Moment hierarchy for the mixed-field Ising model on a bond-depleted body-centred cubic lattice, J = (−1, 0.2, 0.4), g = 1.2, h = 0.6

Spins 1/2 with Pauli matrices X, Y, Z sit on an infinite body-centred cubic lattice with 2/5 of its bonds removed. Its 3D cell has five sites (A1, A2, B1, B2, C), and A2(−1,0,0) is A2 shifted by (−1,0,0) cells. Each cell's twelve bonds form three symmetry classes:
class 1, J₁ = −1: A1–A2, A1–A2(−1,0,0), A1–A2(0,1,0), A1–A2(−1,1,0) (making sheets)
class 2, J₂ = 0.2: A1–B1, A1–B1(−1,1,0), A2–B2(1,0,1), A2–B2(0,−1,1) (making chains)
class 3, J₃ = 0.4: B1–C, B1–C(1,−1,0), B2–C, B2–C(−1,−1,0) (making sheets)
H = Σ J ZᵢZⱼ − h Σ Xᵢ − g Σ Zᵢ counts each bond once, with g = 1.2 and h = 0.6. Bound the ground-state energy per site, e.

Bounds and proved ranges are rounded outwards (lower ends down, upper ends up), and a tiny safety margin can shift even round values. Gaps and percentages come from the printed numbers.

Let z₁, z₂, z₃ be the means of ⟨ZZ⟩ over each class, x(A), x(B), x(C) those of ⟨X⟩ over each letter's sites and m(A), m(B), m(C) those of ⟨Z⟩ over each letter's sites. Then e = −0.8 z₁ + 0.16 z₂ + 0.32 z₃ − 0.24 x(A) − 0.24 x(B) − 0.12 x(C) − 0.48 m(A) − 0.48 m(B) − 0.24 m(C). A site's X term anticommutes with its half of its bonds plus its Z term, of norm 3.4 at an A site, 1.8 at a B site and 2 at a C site. Their squares add, so e ≥ −(2/5)√(0.6² + 3.4²) − (2/5)√(0.6² + 1.8²) − (1/5)√(0.6² + 2²) ≥ −2.5576.

Any state bounds e from above. These repeat a unit along the given cell vectors, perhaps with commuting or disjoint gates on top, so that interval arithmetic can evaluate them on the infinite lattice.
optimized unit | repeated by | e ≤
five unentangled spins | (1,0,0) (0,1,0) (0,0,1) | −1.8175
five spins with 12 commuting gates exp(−iθSᶻSᶻ), one a bond, in local axes | (1,0,0) (0,1,0) (0,0,1) | −1.8307
one 12-site and one 8-site cluster | (2,−1,0) (1,1,−1) (0,2,0) | −1.8261
one 12-site and one 8-site cluster joined by two 4-site and three 3-site gates | (2,−1,0) (1,1,−1) (0,2,0) | −1.8320

The matrix ⟨P†Q⟩ over any list of operators is positive semidefinite in every state. A ground state averaged over symmetries keeps its energy, so entries can be equated under translations and 8 point operations, and many vanish or coincide by spin symmetries and time reversal. Optimizing over the remaining entries, or moments, is a semidefinite program, whose dual certificate is verified in interval arithmetic. Lists are centred on A1, B1 and C, with 1 included, and reach is the sum of an operator's sites' distances from the centre, in bonds. For example, with A1, A2, B1, A2(−1,0,0) as sites 0 to 3, the matrix's real part includes
P \ Q | Z₀ | Z₁ | Z₂ | Z₃ | iY₀
Z₀ | 1 | z₁ | z₂ | z₁ | x(A)
Z₁ | z₁ | 1 | ⟨Z₁Z₂⟩ | ⟨Z₁Z₃⟩ | 0
Z₂ | z₂ | ⟨Z₁Z₂⟩ | 1 | ⟨Z₂Z₃⟩ | 0
Z₃ | z₁ | ⟨Z₁Z₃⟩ | ⟨Z₂Z₃⟩ | 1 | 0
iY₀ | x(A) | 0 | 0 | 0 | 1

rung | operators added (how many at each centre) | moments | e ≥ | relative gap to −1.8320 | seconds
1 | X, Y, Z to reach 1 (21+15+15); H's own bond strings to reach 1 (6+4+4) | 102 | −1.8424 | 0.57% | <0.1
2 | X, Y, Z to reach 2 (75+54+45) | 444 | −1.8368 | 0.26% | 0.3
3 | other Pauli strings on bonds to reach 1 (48+32+32) | 1082 | −1.8342 | 0.12% | 1
4 | X, Y, Z to reach 3 (195+162+141); H's own bond strings to reach 3 (32+20+16) | 3697 | −1.8334 | 0.076% | 19

Starting from rung 3's −1.8342, each group of operators is either dropped or extended by one shell, and the extensions' gains were used to choose rung 4:
operators | e ≥ if dropped | next reach (how many) | moments | e ≥ if extended
X, Y, Z | −1.8404 | 3 (195+162+141) | 3032 | −1.8335
H's own bond strings | −1.8343 | 3 (32+20+16) | 1603 | −1.8342
other Pauli strings on bonds | −1.8368 | not run | – | –
Dropping X, Y, Z costs most, 0.0062 or 282% of that rung's gap. Of the extensions that were run, that of X, Y, Z gains most, 0.0007 or 32% of that rung's gap.

Rung 4 raises the −2.5576 found by hand to −1.8334, with a separate certificate that isn't printed. So −1.8334 ≤ e ≤ −1.8320. Minimizing and maximizing a mean under rung 3 and e ≤ −1.8320 bounds it too.
symmetry-averaged mean | rung 4, uncertified | best trial state | proved range
z₁ | 0.985 | 0.985 | 0.971 to 0.995
z₂ | 0.634 | 0.662 | 0.438 to 0.767
z₃ | −0.083 | −0.066 | not run
x(A) | 0.122 | 0.122 | not run
x(B) | 0.706 | 0.696 | not run
x(C) | 0.899 | 0.922 | not run
m(A) | 0.993 | 0.993 | not run
m(B) | 0.639 | 0.667 | not run
m(C) | 0.127 | 0.105 | −0.156 to 0.419
ZZ on A1–C (2 steps) | 0.126 | not run | −0.155 to 0.416
ZZ on A1–A1(1,0,0) (2 steps) | 0.985 | not run | 0.971 to 0.995
ZZ on A1–B1(−1,0,0) (3 steps) | 0.634 | not run | 0.436 to 0.768
ZZ on A1–B2 (3 steps) | 0.634 | not run | not run
ZZ on A1–C(1,0,0) (4 steps) | 0.126 | not run | not run

At other values of h, rung 3 and a state with commuting gates, its repeating unit and angles chosen afresh for each row, give these bounds, beside some of the rung's uncertified means:
h | e ≥ | e ≤ | relative gap | x(A) | x(B) | x(C) | ZZ on A1–C
0 | −1.6801 | −1.6799 | 0.012% | 0.00 | 0.00 | 0.00 | −1.00
0.2 | −1.6966 | −1.6965 | 0.0059% | 0.04 | 0.14 | 0.47 | −0.88
0.4 | −1.7471 | −1.7459 | 0.069% | 0.08 | 0.37 | 0.82 | −0.50
0.8 | −1.9438 | −1.9414 | 0.12% | 0.16 | 0.85 | 0.86 | 0.36
1 | −2.0627 | −2.0611 | 0.078% | 0.20 | 0.90 | 0.86 | 0.40
1.4 | −2.3179 | −2.3171 | 0.035% | 0.28 | 0.94 | 0.89 | 0.38